A contact force in a quartic potential

(a) A particle on the line has H = −d²/dx² − 2δ(x) + V with V = 4x⁴ − x²/4 − 2|x| (ħ²/2m = 1). Enclose its lowest energy E₀.
(b) As in (a), with H = −d²/dx² − 3δ(x) + V.
(c) As in (a), with H = −d²/dx² − 6δ(x) + V.

Bounds are rounded outwards (lower ones down, upper ones up). Gaps and percentages come from the rounded numbers as printed.

(a) The ground state is even, so work on x > 0. The energy is ∫(ψ′² + Vψ²) − ψ(0)². Completing the square with any W gives ∫((ψ′ + Wψ)² + Uψ²), with U = V + W′ − W², plus a boundary term. The boundary term is (W(0) − 1)ψ(0)², so W(0) = 1 gives E₀ ≥ inf U.

For W = 1, U = 4x⁴ − x²/4 − 2x − 1, and
  U + 11/6 = 4x⁴ − x²/4 − 2x + 5/6 = 4(x² − 1/4)² + (7/4)(x − 4/7)² + 1/84 ≥ 0
so E₀ ≥ −11/6 > −1.834.

With W = 1 + ax + bx², inf U is largest near a = −0.202 and b = 1.47. For W = 1 − 3x/16 + 11x²/8, U = 4x⁴ − x²/4 − 2x + 11x/4 − 3/16 − (121x⁴/64 − 33x³/64 + 713x²/256 − 3x/8 + 1), and
  U + 49/40 = x(x − 5/8)²(135x/64 + 807/256) + (333/4096)(x − 2/3)² + 33x/16384 + 7/5120 ≥ 0
so E₀ ≥ −49/40 = −1.225.

Upper bound. In this form of the energy a trial state needs no condition at 0. Take ψ = (1 + 5x/2)φ with φ = e^(−3x), so that ψ′/φ = −15x/2 − 1/2. Averaging over the normalized φ², ⟨xⁿ⁺¹⟩/⟨xⁿ⟩ = (n + 1)/6, so ⟨x⟩ = 1/6, ⟨x²⟩ = 1/18, ⟨x³⟩ = 1/36, ⟨x⁴⟩ = 1/54, ⟨x⁵⟩ = 5/324 and ⟨x⁶⟩ = 5/324. Then
  norm = ⟨25x²/4 + 5x + 1⟩ = 25/72 + 5/6 + 1 = 157/72
  kinetic = ⟨225x²/4 + 15x/2 + 1/4⟩ = 25/8 + 5/4 + 1/4 = 37/8
  potential = ⟨25x⁶ + 20x⁵ + 39x⁴/16 − 55x³/4 − 41x²/4 − 2x⟩ = 125/324 + 25/81 + 13/288 − 55/144 − 41/72 − 1/3 = −157/288
Also ψ(0)²/∫φ² = 6, so E₀ ≤ (37/8 − 157/288 − 6)/(157/72) = −553/628 < −0.880.

Take ψ = (1 + 8x/3 + 22x²/3)φ with φ = e^(−4x), so that ψ′/φ = −88x²/3 + 4x − 4/3. Averaging over the normalized φ², ⟨xⁿ⁺¹⟩/⟨xⁿ⟩ = (n + 1)/8, so ⟨x⟩ = 1/8, ⟨x²⟩ = 1/32, ⟨x³⟩ = 3/256, ⟨x⁴⟩ = 3/512, ⟨x⁵⟩ = 15/4096, ⟨x⁶⟩ = 45/16384, ⟨x⁷⟩ = 315/131072 and ⟨x⁸⟩ = 315/131072. Then
  norm = ⟨484x⁴/9 + 352x³/9 + 196x²/9 + 16x/3 + 1⟩ = 121/384 + 11/24 + 49/72 + 2/3 + 1 = 3595/1152
  kinetic = ⟨7744x⁴/9 − 704x³/3 + 848x²/9 − 32x/3 + 16/9⟩ = 121/24 − 11/4 + 53/18 − 4/3 + 16/9 = 409/72
  potential = ⟨1936x⁸/9 + 1408x⁷/9 + 221x⁶/3 − 96x⁵ − 239x⁴/3 − 404x³/9 − 131x²/12 − 2x⟩ = 4235/8192 + 385/1024 + 3315/16384 − 45/128 − 239/512 − 101/192 − 131/384 − 1/4 = −13767/16384
Also ψ(0)²/∫φ² = 8, so E₀ ≤ (409/72 − 13767/16384 − 8)/(3595/1152) < −1.012.

So −1.225 ≤ E₀ ≤ −1.012, a gap of 29% of the height above the sum of min V and the bare contact level (0.747). Numerically (uncertified) E₀ ≈ −1.0686. On the same scale the lower bounds −1.834 and −1.225 miss it by 102% and 21%, and the upper bounds −0.880 and −1.012 by 25% and 7.6%.

(b) The energy is ∫(ψ′² + Vψ²) − (3/2)ψ(0)². The boundary term is (W(0) − 3/2)ψ(0)², so W(0) = 3/2 gives E₀ ≥ inf U.

For W = 3/2, U = 4x⁴ − x²/4 − 2x − 9/4, and
  U + 123/40 = 4x⁴ − x²/4 − 2x + 33/40 = 4(x² − 1/4)² + (7/4)(x − 4/7)² + 1/280 ≥ 0
so E₀ ≥ −123/40 = −3.075.

With W = 3/2 + ax + bx², inf U is largest near a = −0.372 and b = 1.15. For W = 3/2 − 3x/8 + 9x²/8, U = 4x⁴ − x²/4 − 2x + 9x/4 − 3/8 − (81x⁴/64 − 27x³/32 + 225x²/64 − 9x/8 + 9/4), and
  U + 21/8 = 175x⁴/64 + 27x³/32 − 241x²/64 + 11x/8 = x(x − 3/5)²(175x/64 + 25/8) + x(x − 1/2)² ≥ 0
so E₀ ≥ −21/8 = −2.625.

Upper bound. Take ψ = (1 + 2x)φ with φ = e^(−3x), so that ψ′/φ = −6x − 1. Averaging over the normalized φ², ⟨xⁿ⁺¹⟩/⟨xⁿ⟩ = (n + 1)/6, so ⟨x⟩ = 1/6, ⟨x²⟩ = 1/18, ⟨x³⟩ = 1/36, ⟨x⁴⟩ = 1/54, ⟨x⁵⟩ = 5/324 and ⟨x⁶⟩ = 5/324. Then
  norm = ⟨4x² + 4x + 1⟩ = 2/9 + 2/3 + 1 = 17/9
  kinetic = ⟨36x² + 12x + 1⟩ = 2 + 2 + 1 = 5
  potential = ⟨16x⁶ + 16x⁵ + 3x⁴ − 9x³ − 33x²/4 − 2x⟩ = 20/81 + 20/81 + 1/18 − 1/4 − 11/24 − 1/3 = −319/648
Also ψ(0)²/∫φ² = 6, so E₀ ≤ (5 − 319/648 − 9)/(17/9) = −2911/1224 < −2.378.

Take ψ = (1 + 7x/3 + 14x²/3)φ with φ = e^(−4x), so that ψ′/φ = −56x²/3 − 5/3. Averaging over the normalized φ², ⟨xⁿ⁺¹⟩/⟨xⁿ⟩ = (n + 1)/8, so ⟨x⟩ = 1/8, ⟨x²⟩ = 1/32, ⟨x³⟩ = 3/256, ⟨x⁴⟩ = 3/512, ⟨x⁵⟩ = 15/4096, ⟨x⁶⟩ = 45/16384, ⟨x⁷⟩ = 315/131072 and ⟨x⁸⟩ = 315/131072. Then
  norm = ⟨196x⁴/9 + 196x³/9 + 133x²/9 + 14x/3 + 1⟩ = 49/384 + 49/192 + 133/288 + 7/12 + 1 = 2797/1152
  kinetic = ⟨3136x⁴/9 + 560x²/9 + 25/9⟩ = 49/24 + 35/18 + 25/9 = 487/72
  potential = ⟨784x⁸/9 + 784x⁷/9 + 161x⁶/3 − 91x⁵/3 − 173x⁴/4 − 553x³/18 − 115x²/12 − 2x⟩ = 1715/8192 + 1715/8192 + 2415/16384 − 455/4096 − 519/2048 − 553/1536 − 115/384 − 1/4 = −34795/49152
Also ψ(0)²/∫φ² = 8, so E₀ ≤ (487/72 − 34795/49152 − 12)/(2797/1152) < −2.448.

So −2.625 ≤ E₀ ≤ −2.448, a gap of 30% of the height above the sum of min V and the bare contact level (0.587). Numerically (uncertified) E₀ ≈ −2.4779. On the same scale the lower bounds −3.075 and −2.625 miss it by 102% and 25%, and the upper bounds −2.378 and −2.448 by 17% and 5.1%.

(c) The energy is ∫(ψ′² + Vψ²) − 3ψ(0)². The boundary term is (W(0) − 3)ψ(0)², so W(0) = 3 gives E₀ ≥ inf U.

For W = 3, U = 4x⁴ − x²/4 − 2x − 9, and
  U + 59/6 = 4x⁴ − x²/4 − 2x + 5/6 = 4(x² − 1/4)² + (7/4)(x − 4/7)² + 1/84 ≥ 0
so E₀ ≥ −59/6 > −9.834.

With W = 3 + ax, inf U is largest near a = −0.340. For W = 3 − x/3, U = 4x⁴ − x²/4 − 2x − 1/3 − (x²/9 − 2x + 9), and
  U + 2803/300 = 4x⁴ − 13x²/36 + 1/100 = 4(x² − 1/20)² + 7x²/180 ≥ 0
so E₀ ≥ −2803/300 > −9.344.

Upper bound. Take ψ = φ = e^(−3x), so that ψ′/φ = −3. Averaging over the normalized φ², ⟨xⁿ⁺¹⟩/⟨xⁿ⟩ = (n + 1)/6, so ⟨x⟩ = 1/6, ⟨x²⟩ = 1/18 and ⟨x⁴⟩ = 1/54. Then
  kinetic = 9
  potential = ⟨4x⁴ − x²/4 − 2x⟩ = 2/27 − 1/72 − 1/3 = −59/216
Also ψ(0)²/∫φ² = 6, so E₀ ≤ (9 − 59/216 − 18) = −2003/216 < −9.273.

So −9.344 ≤ E₀ ≤ −9.273, a gap of 13% of the height above the sum of min V and the bare contact level (0.534). Numerically (uncertified) E₀ ≈ −9.2807. On the same scale the lower bounds −9.834 and −9.344 miss it by 104% and 12%, and the upper by 1.4%.